Completing the square for a quartic-plus-sextic potential in two dimensions

(a) A particle in two dimensions has H = −∇² + V with V = r⁶/4 + 4r⁴ (ħ²/2m = 1). E₀ is its lowest energy. Bound E₀ from below by factorizing H, and from above by a trial state.
(b) As in (a), with V = r⁶/2 + 4r⁴.

Bounds are rounded outwards (lower ones down, upper ones up). Gaps, and the percentages by which bounds miss, come from the rounded numbers as printed.

(a) The ground state has no node, so work among radial states. Here ∇²ψ = ψ″ + ψ′/r, with weight r.

For real W(r), integrating ‖ψ′ + Wψ‖² by parts gives H = A†A + U, with A = d/dr + W and U = V + div W − W², where div W = W′ + W/r (it is enough to treat ψ that vanish near r = 0). As A†A ≥ 0, E₀ ≥ inf U, and a number lies under U if the difference can be written with no negative term.

With W = ar, U = r⁶/4 + 4r⁴ − a²r² + 2a, and inf U is largest near a = 2.03. For W = 2r,
  div W = 4 and W² = 4r²
  U = r⁶/4 + 4r⁴ − 4r² + 4
  U − 3 = r⁶/4 + 4r⁴ − 4r² + 1 = 4(r² − 1/2)² + r⁶/4 ≥ 0
so E₀ ≥ 3.

With W = br³ + ar, U = (1/4 − b²)r⁶ + (4 − 2ab)r⁴ + (4b − a²)r² + 2a, and inf U is largest near a = 1.96 and b = 0.500. For W = r³/2 + 2r,
  div W = 2r² + 4 and W² = r⁶/4 + 2r⁴ + 4r²
  U = 2r⁴ − 2r² + 4
  U − 7/2 = 2r⁴ − 2r² + 1/2 = 2(r² − 1/2)² ≥ 0
so E₀ ≥ 7/2 = 3.5.

With W = kr³ + br² + ar, U = (1/4 − k²)r⁶ − 2bkr⁵ + (−2ak − b² + 4)r⁴ − 2abr³ + (4k − a²)r² + 3br + 2a, and inf U is largest near a = 1.84, b = 0.319 and k = 0.488. For W = 19r³/40 + 13r²/40 + 37r/20,
  div W = 19r²/10 + 39r/40 + 37/10 and W² = 361r⁶/1600 + 247r⁵/800 + 2981r⁴/1600 + 481r³/400 + 1369r²/400
  U = 39r⁶/1600 − 247r⁵/800 + 3419r⁴/1600 − 481r³/400 − 609r²/400 + 39r/40 + 37/10
  U − 183/50 = (r − 4/5)²[(39/1600)r²(r − 83/15)² + 28301r²/30000 + 83681r/50000 + 1/16] + 57r²/5000 + 2427r/625000 ≥ 0
so E₀ ≥ 183/50 = 3.66.

Upper bound. The mean energy of any trial state is at least E₀. The state ψ = e^(−ar²/2) has ⟨rⁿ⁺²⟩/⟨rⁿ⟩ = (n + 2)/(2a), and kinetic energy a. So ⟨H⟩ = a + 3/(2a³) + 8/a², which has a minimum near a = 2.61, and a = 5/2 gives E₀ ≤ 5/2 + 12/125 + 32/25 = 969/250 = 3.876.

A more flexible state does better. Take ψ = (1 + r²)φ with φ = e^(−15r²/8), so that ψ′/φ = −15r³/4 − 7r/4. Averaging over the normalized φ², ⟨rⁿ⁺²⟩/⟨rⁿ⟩ = 2(n + 2)/15, so ⟨r²⟩ = 4/15, ⟨r⁴⟩ = 32/225, ⟨r⁶⟩ = 128/1125, ⟨r⁸⟩ = 2048/16875 and ⟨r¹⁰⟩ = 8192/50625. Then
  norm = ⟨r⁴ + 2r² + 1⟩ = 32/225 + 8/15 + 1 = 377/225
  kinetic = ⟨225r⁶/16 + 105r⁴/8 + 49r²/16⟩ = 8/5 + 28/15 + 49/60 = 257/60
  potential = ⟨r¹⁰/4 + 9r⁸/2 + 33r⁶/4 + 4r⁴⟩ = 2048/50625 + 1024/1875 + 352/375 + 128/225 = 106016/50625
and E₀ ≤ (257/60 + 106016/50625)/(377/225) < 3.8062.

So 3.6600 ≤ E₀ ≤ 3.8062, a gap of 3.8% of the zero-point energy. Numerically (uncertified) E₀ ≈ 3.80048. On the same scale the lower bounds 3.0000, 3.5000 and 3.6600 miss it by 21%, 7.9% and 3.7%, and the upper bounds 3.8760 and 3.8062 by 2.0% and 0.15%. In the numerical state, and for the last W, ⟨A†A⟩ makes up 1% of E₀ − 183/50 and ⟨U − 183/50⟩ the other 99%.

(b) With W = ar, U = r⁶/2 + 4r⁴ − a²r² + 2a, and inf U is largest near a = 2.06. For W = 2r,
  div W = 4 and W² = 4r²
  U = r⁶/2 + 4r⁴ − 4r² + 4
  U − 3 = r⁶/2 + 4r⁴ − 4r² + 1 = 4(r² − 1/2)² + r⁶/2 ≥ 0
so E₀ ≥ 3.

With W = br³ + ar, U = (1/2 − b²)r⁶ + (4 − 2ab)r⁴ + (4b − a²)r² + 2a, and inf U is largest near a = 1.97 and b = 0.707. For W = 7r³/10 + 2r,
  div W = 14r²/5 + 4 and W² = 49r⁶/100 + 14r⁴/5 + 4r²
  U = r⁶/100 + 6r⁴/5 − 6r²/5 + 4
  U − 37/10 = r⁶/100 + 6r⁴/5 − 6r²/5 + 3/10 = (6/5)(r² − 1/2)² + r⁶/100 ≥ 0
so E₀ ≥ 37/10 = 3.7.

Upper bound. The state ψ = e^(−ar²/2) has ⟨rⁿ⁺²⟩/⟨rⁿ⟩ = (n + 2)/(2a), and kinetic energy a. So ⟨H⟩ = a + 3/a³ + 8/a², which has a minimum near a = 2.68, and a = 5/2 gives E₀ ≤ 5/2 + 24/125 + 32/25 = 993/250 = 3.972.

A more flexible state does better. Take ψ = (1 + 6r²/5)φ with φ = e^(−2r²), so that ψ′/φ = −24r³/5 − 8r/5. Averaging over the normalized φ², ⟨rⁿ⁺²⟩/⟨rⁿ⟩ = (n + 2)/8, so ⟨r²⟩ = 1/4, ⟨r⁴⟩ = 1/8, ⟨r⁶⟩ = 3/32, ⟨r⁸⟩ = 3/32 and ⟨r¹⁰⟩ = 15/128. Then
  norm = ⟨36r⁴/25 + 12r²/5 + 1⟩ = 9/50 + 3/5 + 1 = 89/50
  kinetic = ⟨576r⁶/25 + 384r⁴/25 + 64r²/25⟩ = 54/25 + 48/25 + 16/25 = 118/25
  potential = ⟨18r¹⁰/25 + 174r⁸/25 + 101r⁶/10 + 4r⁴⟩ = 27/320 + 261/400 + 303/320 + 1/2 = 1747/800
and E₀ ≤ (118/25 + 1747/800)/(89/50) = 5523/1424 < 3.879.

So 3.700 ≤ E₀ ≤ 3.879, a gap of 4.6% of the zero-point energy. Numerically (uncertified) E₀ ≈ 3.8720. On the same scale the lower bounds 3.000 and 3.700 miss it by 23% and 4.4%, and the upper bounds 3.972 and 3.879 by 2.6% and 0.18%. In the numerical state, and for the last W, ⟨A†A⟩ makes up 2% of E₀ − 37/10 and ⟨U − 37/10⟩ the other 98%.